Building the Kantorovich potential of four electrons on 12 sites of a face-centred cubic lattice

A finite lattice model has four electrons, at most one per site. With coordinates in units of 1/√2, the sites are A (1,2,0), B (0,3,0), C (4,3,0), D (5,4,0), E (3,1,1), F (2,2,1), G (4,2,1), H (3,0,2), J (2,1,2), K (4,1,2), L (5,2,2), M (2,2,3). The Coulomb pair energy 120/r is rounded to w = 120, 85, 69, 60, 54, 49, 45, 42, 40, 38, 36, 35, 33, 31 at squared distances r² = 1, 2, 3, 4, 5, 6, 7, 8, 9, 10, 11, 12, 13, 15. The mean occupations are ρ = A 0.2, B 0.1, C 0.3, D 0.3, E 0.3, F 0.2, G 0.5, H 0.3, J 0.2, K 0.5, L 0.9, M 0.2. A plan is a mixture of configurations (lists of occupied sites) with these means, and V is the least mean repulsion of any plan. No quantum state with these occupations has less.

The pair energies are
    B  C   D  E   F   G   H   J   K   L   M
A 120 54  38 69 120  54  49  69  45  38  54
B     42  33 45  69  40  36  49  35  31  45
C        120 69  69 120  45  49  60  69  45
D            45  45  69  35  36  45  60  36
E               120 120 120 120 120  69  69
F                    85  69 120  69  54  85
G                        69  69 120 120  60
H                           120 120  60  69
J                                85  54 120
K                                   120  69
L                                        54

Given any potential u on the sites, call a configuration's repulsion minus its sum of u its net energy. If c is the lowest of the 495 net energies, averaging gives V ≥ c + Σ u_i ρ_i. Start from the potential of ρ less the one unit of charge nearest the site (its own first), rounded: u = A 137, B 108, C 186, D 142, E 248, F 196, G 279, H 190, J 194, K 269, L 229, M 167. The lowest is DGJK, with c = 424 − 142 − 279 − 194 − 269 = −460, so V ≥ −460 + 859.5 = 399.5.

If every lowest configuration has at most k electrons in a set S, but ρ(S) > k, raising u on S by δ gains δ(ρ(S) − k), until a fuller configuration ties. Each step scans many sets for an S with a large gain. It lists the configurations that are lowest, then one that ties with them soonest and its present net energy.
1. S = AEFHJKL has ρ = 2.6 but gets 2 from DGJK. AGHL has 3 there, at 390 − 137 − 279 − 190 − 229 = −445, so δ = 15. Now u = (152, 108, 186, 142, 263, 211, 279, 205, 209, 284, 244, 167), c = −490, V ≥ 408.5.
2. S = BEGKLM has ρ = 2.5 but gets 2 from AGHL, DGJK. CELM has 3 there, at 375 − 186 − 263 − 244 − 167 = −485, so δ = 5. Now u = (152, 113, 186, 142, 268, 211, 284, 205, 209, 289, 249, 172), c = −500, V ≥ 411.
3. S = CDEGHKL has ρ = 3.1 but gets 3 from AGHL, CELM, DGJK. DEKL has 4 there, at 459 − 142 − 268 − 289 − 249 = −489, so δ = 11. Now u = (152, 113, 197, 153, 279, 211, 295, 216, 209, 300, 260, 172), c = −533, V ≥ 412.1.
4. S = GKLM has ρ = 2.1 but gets 2 from AGHL, CELM, DEKL, DGJK. DGKM has 3 there, at 399 − 153 − 295 − 300 − 172 = −521, so δ = 12. Now u = (152, 113, 197, 153, 279, 211, 307, 216, 209, 312, 272, 184), c = −557, V ≥ 413.3.
5. S = CGKL has ρ = 2.2 but gets 2 from AGHL, CELM, DEKL, DGJK, DGKM. CEKL has 3 there, at 507 − 197 − 279 − 312 − 272 = −553, so δ = 4. Now u = (152, 113, 201, 153, 279, 211, 311, 216, 209, 316, 276, 184), c = −565, V ≥ 414.1.
6. S = EFGJL has ρ = 2.1 but gets at most 2 from AGHL, CEKL, CELM, CJKL, DEKL, DGJK, DGKM. EGLM has 3 there, at 492 − 279 − 311 − 276 − 184 = −558, so δ = 7. Now u = (152, 113, 201, 153, 286, 218, 318, 216, 216, 316, 283, 184), c = −579, V ≥ 414.8.
7. S = BCDGHKLM has ρ = 3.1 but gets 3 from AGHL, CEKL, CELM, CJKL, DEKL, DGJK, EGLM. BGHL has 4 there, at 356 − 113 − 318 − 216 − 283 = −574, so δ = 5. Now u = (152, 118, 206, 158, 286, 218, 323, 221, 216, 321, 288, 189), c = −594, V ≥ 415.3.
8. S = ABCDFGKLM has ρ = 3.2 but gets 3 from AGHL, BGHL, CEKL, CELM, CJKL, DEKL, DGJK, EGLM. CFKL has 4 there, at 441 − 206 − 218 − 321 − 288 = −592, so δ = 2. Now u = (154, 120, 208, 160, 286, 220, 325, 221, 216, 323, 290, 191), c = −600, V ≥ 415.7.

The lowest configurations can now be mixed into ρ, and such a plan attains the bound:
probability | configuration | repulsion | sum of u
0.2 | AGHL | 54 + 49 + 38 + 69 + 120 + 60 = 390 | 990
0.2 | DFKL | 45 + 45 + 60 + 69 + 54 + 120 = 393 | 993
0.1 | BGHL | 40 + 36 + 31 + 69 + 120 + 60 = 356 | 956
0.1 | CEKL | 69 + 60 + 69 + 120 + 69 + 120 = 507 | 1107
0.1 | CELM | 69 + 69 + 45 + 69 + 69 + 54 = 375 | 975
0.1 | CJKL | 49 + 60 + 69 + 85 + 54 + 120 = 437 | 1037
0.1 | DGJK | 69 + 36 + 45 + 69 + 120 + 85 = 424 | 1024
0.1 | EGLM | 120 + 69 + 69 + 120 + 60 + 54 = 492 | 1092
Hence V = 0.2·390 + 0.2·393 + 0.1·356 + 0.1·507 + 0.1·375 + 0.1·437 + 0.1·424 + 0.1·492 = 415.7, which is 132.09 below the mean field, Σ_{i<j} w_ij ρ_i ρ_j = 547.79. Relative to that 132.09, the gap was 12% initially, 3.6% after step 2, 1.8% after step 4, 0.68% after step 6 and 0.30% after step 7.

A state with this density exceeds V by its mean net energy above c. The next configurations are BEKL (1 above), FGHL (1 above), BEGL (4 above), AGKL (5 above), CKLM (5 above) and DFGK (5 above), which ties with one other. So any state with this density, quantum or classical, whose repulsion is at most 415.8 has at least 90% of its probability on the eleven lowest ones.